Energy bounds for the spin-3/2 XX–Ising chain with Fibonacci bonds

An infinite chain has spins Sₙ of length 3/2 (ħ = 1). A bond of type A adds 0.5 (SˣₙSˣₙ₊₁ + SʸₙSʸₙ₊₁) to H, and one of type B adds SᶻₙSᶻₙ₊₁. The letters are those of the infinite word that A → AB, B → A generates. Bound the ground-state energy per site, e.

Bounds are rounded outwards (lower ones down, upper ones up). Gaps come from the printed bounds.

The word begins ABAABABAABAABABAABABAABA. The letter counts transform by [[1, 1], [1, 0]], with leading eigenvalue (1 + √5)/2, so A and B have frequencies (−1 + √5)/2 and (3 − √5)/2. Counting longer words in the substituted ones gives theirs likewise. Share each term equally among the windows of three spins that hold it. H is the sum of the windows' operators, so e is at least the mean of their lowest levels.

bonds | frequency | operator | lowest level
AA | −2 + √5 | 0.25 (Sˣ₁Sˣ₂ + Sʸ₁Sʸ₂) + 0.25 (Sˣ₂Sˣ₃ + Sʸ₂Sʸ₃) | −1.2721
AB | (3 − √5)/2 | 0.25 (Sˣ₁Sˣ₂ + Sʸ₁Sʸ₂) + 0.5 Sᶻ₂Sᶻ₃ | −(3 + 2√15)/8 ≈ −1.3432
BA | (3 − √5)/2 | 0.5 Sᶻ₁Sᶻ₂ + 0.25 (Sˣ₂Sˣ₃ + Sʸ₂Sʸ₃) | −(3 + 2√15)/8 ≈ −1.3432

So e ≥ −1.3265.

On four spins equal shares give −1.2615. Shares may depend on the word, if they still add up along the chain. These optimized and rounded ones do better:

bonds | frequency | operator | lowest level
AAB | −2 + √5 | 0.25 (Sˣ₂Sˣ₃ + Sʸ₂Sʸ₃) + 0.2 Sᶻ₃Sᶻ₄ | −(3 + √186)/20 ≈ −0.8319
ABA | (3 − √5)/2 | 0.25 (Sˣ₁Sˣ₂ + Sʸ₁Sʸ₂) + 0.6 Sᶻ₂Sᶻ₃ + 0.25 (Sˣ₃Sˣ₄ + Sʸ₃Sʸ₄) | −1.7591
BAA | −2 + √5 | 0.2 Sᶻ₁Sᶻ₂ + 0.25 (Sˣ₂Sˣ₃ + Sʸ₂Sʸ₃) | −(3 + √186)/20 ≈ −0.8319
BAB | (7 − 3√5)/2 | 0.2 Sᶻ₁Sᶻ₂ + 0.2 Sᶻ₃Sᶻ₄ | −0.9

So e ≥ −1.1960.

From above, cut the chain into blocks in symmetrized ground states, so that cut bonds average to zero. For example, open blocks have ground energies −1.401 for A, −2.250 for B, −3.967 for AAB, −3.214 for ABA and −4.686 for BAB. Optimized cuts give e ≤ −0.909 for blocks of up to 2 spins, −0.994 for 4, −1.031 for 6 and −1.057 for 8. With up to six, the main blocks are BAABA (33% of the spins), BAAB (28%) and ABAAB (21%). After 15 substitutions A and B become blocks of 1597 and 987 spins that tile the chain with the frequencies of A and B. On them, matrix-product states of bond dimension 16 have energies of at most −1739.86 and −1075.57, so the mean energy over the mean length gives e ≤ −1.089.

In the optimized lower bounds below, each window may pass to the next any operator on their common spins, which can beat the shares printed above. A gap is the distance to −1.089, as a fraction of |e| ≈ 1.089.

spins | words | equal shares | gap | optimized | gap | time
3 | 3 | −1.3265 | 22% | −1.234 | 13% | 0.4 s
4 | 4 | −1.2615 | 16% | −1.107 | 1.7% | 2 s

Hence −1.107 ≤ e ≤ −1.089. The lower bound comes from the optimized windows of four spins in this table, by a separate certificate that is not printed.